Frustrating spins 1/2 and 1 on a 10-site fragment of the body-centred cubic lattice

Sites 1, 2, 3, 5, 6, 7, 8, 10 have spin s = 1/2; sites 4, 9 have spin s = 1. H = Σ J Sᵢ·Sⱼ over 16 bonds:
J = 1 on 1–3, 2–3, 3–5, 3–6, 3–7, 3–8, 7–10, 8–10
J = −1 on 1–4, 2–4, 5–9, 6–9
J = x on 4–7, 4–8, 7–9, 8–9
As x rises from 0, bound the first point x* at which the ground state's total spin changes.

Bounds are rounded outwards (lower ones down, upper ones up), and the intercepts and slopes of the states' lines are rounded up. Percentages come from the printed bounds.

Write H = A + xB. For x ≤ 0, Lieb–Mattis applies to the sublattices {1,2,4…9} and {3,10}, of spins 6×1/2 + 2×1 = 5 and 2×1/2 = 1, so S = 4. Let E be the lowest energy with S = 4, and F that of the other 6 sectors. Certified diagonalization (<0.1 s) gives, at x = 0:
S | multiplets | energy ≥ | slope ⟨B⟩ ≤
0 | 62 | −4.091 | −0.283
1 | 145 | −4.227 | 0.057
2 | 145 | −4.420 | 0.491
3 | 91 | −4.627 | 0.958
4 | 37 | −4.837 | 1.448
5 | 9 | −3.485 | 1.879
6 | 1 | −0.001 | 2.001

Split B into solvable pieces, with S(…) summing spins:
  S(4,9)·S(7,8) ≥ −1×(2 + 1) = −3
So B ≥ −3. By Weyl, F ≥ −4.627 − 3x while E's state at x = 0 gives E ≤ −4.836 + 1.448x, so x* ≥ 0.209/4.448 ≥ 0.0469.

E and F are concave, so they lie above their chords and below their states' lines ⟨A⟩ + x⟨B⟩. The spin holds while one of E's lines is under F's chords, and has changed once one of F's lines is under E's chords. A coarse scan first finds the spin changed at x = 0.5, so start there.
x = 0.5: E ≥ −4.477 with line −4.32 − 0.312x, and F ≥ −5.165 (S = 3) with line −4.021 − 2.286x.
  −4.836 + 1.448x minus F's chord is −0.209 at 0 and 1.053 at 0.5, so x* ≥ 0.5×0.209/1.262 ≥ 0.082.
  −4.021 − 2.286x minus E's chord is 0.816 at 0 and −0.687 at 0.5, so x* ≤ 0.5×0.816/1.503 ≤ 0.28.
x = 0.2: E ≥ −4.589 with line −4.784 + 0.981x, and F ≥ −4.536 (S = 3) with line −4.158 − 1.884x.
  [0, 0.2] is safe: at worst, at 0.2, −4.587 < −4.536.
  −4.784 + 0.981x minus F's chord is −0.0518 at 0.2 and 0.8715 at 0.5, so x* ≥ 0.2 + 0.3×0.0518/0.9233 ≥ 0.2168.
  −4.158 − 1.884x minus E's chord is 0.0542 at 0.2 and −0.623 at 0.5, so x* ≤ 0.2 + 0.3×0.0542/0.6772 ≤ 0.2241.
x = 0.228: E ≥ −4.5624 with line −4.7646 + 0.8871x, and F ≥ −4.5894 (S = 3) with line −4.1497 − 1.928x.
  −4.7646 + 0.8871x minus F's chord is −0.05118 at 0.2 and 0.0270588 at 0.228, so x* ≥ 0.2 + 0.028×0.05118/0.0782388 ≥ 0.2183.
  −4.1497 − 1.928x minus E's chord is 0.0537 at 0.2 and −0.026884 at 0.228, so x* ≤ 0.2 + 0.028×0.0537/0.080584 ≤ 0.2187.

So 0.2183 ≤ x* ≤ 0.2187. The width is 0.18% of the lower end, and Weyl's bound reached 21% of that end. To first order in x, S = 3 would cross at (−4.627 + 4.837)/(1.448 − 0.958) ≈ 0.429. Classical spins start to cant near 0.143. Further diagonalization finds a ground state with S = 3 at x = 0.22, 0.5, 1, 1.5, 2, 3, 5 and 10.